Building the Kantorovich potential of three electrons on 13 sites of a simple cubic lattice

A finite lattice model has three electrons, at most one per site. The sites are A (0,0,0), B (1,0,0), C (0,1,0), D (1,1,0), E (2,1,0), F (0,0,1), G (1,0,1), H (2,0,1), J (0,1,1), K (1,1,1), L (2,1,1), M (0,1,2), P (1,1,2). The Coulomb pair energy 36/r is rounded to w = 36, 25, 21, 18, 16, 15, 13 at squared distances r² = 1, 2, 3, 4, 5, 6, 8. The mean occupations are ρ = A 0.2, B 0.2, C 0.2, D 0.2, E 0.4, F 0.2, G 0.2, H 0.2, J 0.2, K 0.2, L 0.4, M 0.2, P 0.2. A plan is a mixture of configurations (lists of occupied sites) with these means, and V is the least mean repulsion of any plan. No quantum state with these occupations has less.

The pair energies are
   B  C  D  E  F  G  H  J  K  L  M  P
A 36 36 25 16 36 25 16 25 21 15 16 15
B    25 36 25 25 36 25 21 25 21 15 16
C       36 18 25 21 15 36 25 16 18 16
D          36 21 25 21 25 36 25 16 18
E             15 21 25 16 25 36 13 16
F                36 18 36 25 16 25 21
G                   36 25 36 25 21 25
H                      16 25 36 15 21
J                         36 18 36 25
K                            36 25 36
L                               16 25
M                                  36

Given any potential u on the sites, call a configuration's repulsion minus its sum of u its net energy. If c is the lowest of the 286 net energies, averaging gives V ≥ c + Σ u_i ρ_i. Start from u = 0. The lowest configuration is AEM, so V ≥ c = 16 + 16 + 13 = 45.

If every lowest configuration has at most k electrons in a set S, but ρ(S) > k, raising u on S by δ gains δ(ρ(S) − k), until a fuller configuration ties. Each step scans many sets for an S with a large gain. It lists the configurations that are lowest, then one that ties with them soonest and its present net energy.
1. S = BDFGJK has ρ = 1.2 but gets none from AEM. BLM has 1 there, at 52, so δ = 7. Now u = (0, 7, 0, 7, 0, 7, 7, 0, 7, 7, 0, 0, 0), c = 45, V ≥ 53.4.
2. S = CGK has ρ = 0.6 but gets none from AEM, BLM, DHM, EFP. CHM has 1 there, at 48, so δ = 3. Now u = (0, 7, 3, 7, 0, 7, 10, 0, 7, 10, 0, 0, 0), c = 45, V ≥ 55.2.
3. S = GHKLP has ρ = 1.2 but gets at most 1 from AEM, BLM, CHM, DGM, DHM, EFP, EGJ, EGM. CGL has 2 there, at 62 − 3 − 10 = 49, so δ = 4. Now u = (0, 7, 3, 7, 0, 7, 14, 4, 7, 14, 4, 0, 4), c = 41, V ≥ 56.
4. S = ADEKL has ρ = 1.4 but gets at most 1 from BLM, CGL, CGP, CHM, CHP, DGM, DHM, EFP, EGJ, EGM. AEP has 2 there, at 47 − 4 = 43, so δ = 2. Now u = (2, 7, 3, 9, 2, 7, 14, 4, 7, 16, 6, 0, 4), c = 39, V ≥ 56.8.
5. S = ABCDFJK has ρ = 1.4 but gets at most 1 from AEP, ALM, BLM, CGL, DGM, DHM, EFP, EGJ, EGM. AHK has 2 there, at 62 − 2 − 4 − 16 = 40, so δ = 1. Now u = (3, 8, 4, 10, 2, 8, 14, 4, 8, 17, 6, 0, 4), c = 38, V ≥ 57.2.

The lowest configurations can now be mixed into ρ, and such a plan attains the bound:
probability | configuration | repulsion | sum of u
0.2 | AEP | 16 + 15 + 16 = 47 | 9
0.2 | BJL | 21 + 21 + 18 = 60 | 22
0.2 | CGL | 21 + 16 + 25 = 62 | 24
0.2 | DHM | 21 + 16 + 15 = 52 | 14
0.2 | EFK | 15 + 25 + 25 = 65 | 27
Hence V = 0.2·47 + 0.2·60 + 0.2·62 + 0.2·52 + 0.2·65 = 57.2, which is 42.72 below the mean field, Σ_{i<j} w_ij ρ_i ρ_j = 99.92. Relative to that 42.72, the gap was 29% initially, 8.9% after step 1, 2.8% after step 3 and 0.94% after step 4.

Other starting points would have given:
trial potential | u, rounded | lowest | V ≥ | gap
the Hartree potential Σ_{j≠i} w_ij ρ_j | 63, 70, 64, 76, 60, 66, 76, 66, 70, 82, 64, 56, 62 | DHJ | 49.8 | 17%
the Fermi–Amaldi potential, 2/3 of Σ_{j≠i} w_ij ρ_j | 42, 47, 43, 51, 40, 44, 50, 44, 47, 55, 43, 37, 41 | DHJ, DHM | 53.4 | 8.9%
the potential of ρ less the one unit of charge nearest the site (its own first) | 36, 44, 38, 47, 38, 39, 47, 39, 41, 54, 43, 32, 38 | BJL | 55.4 | 4.2%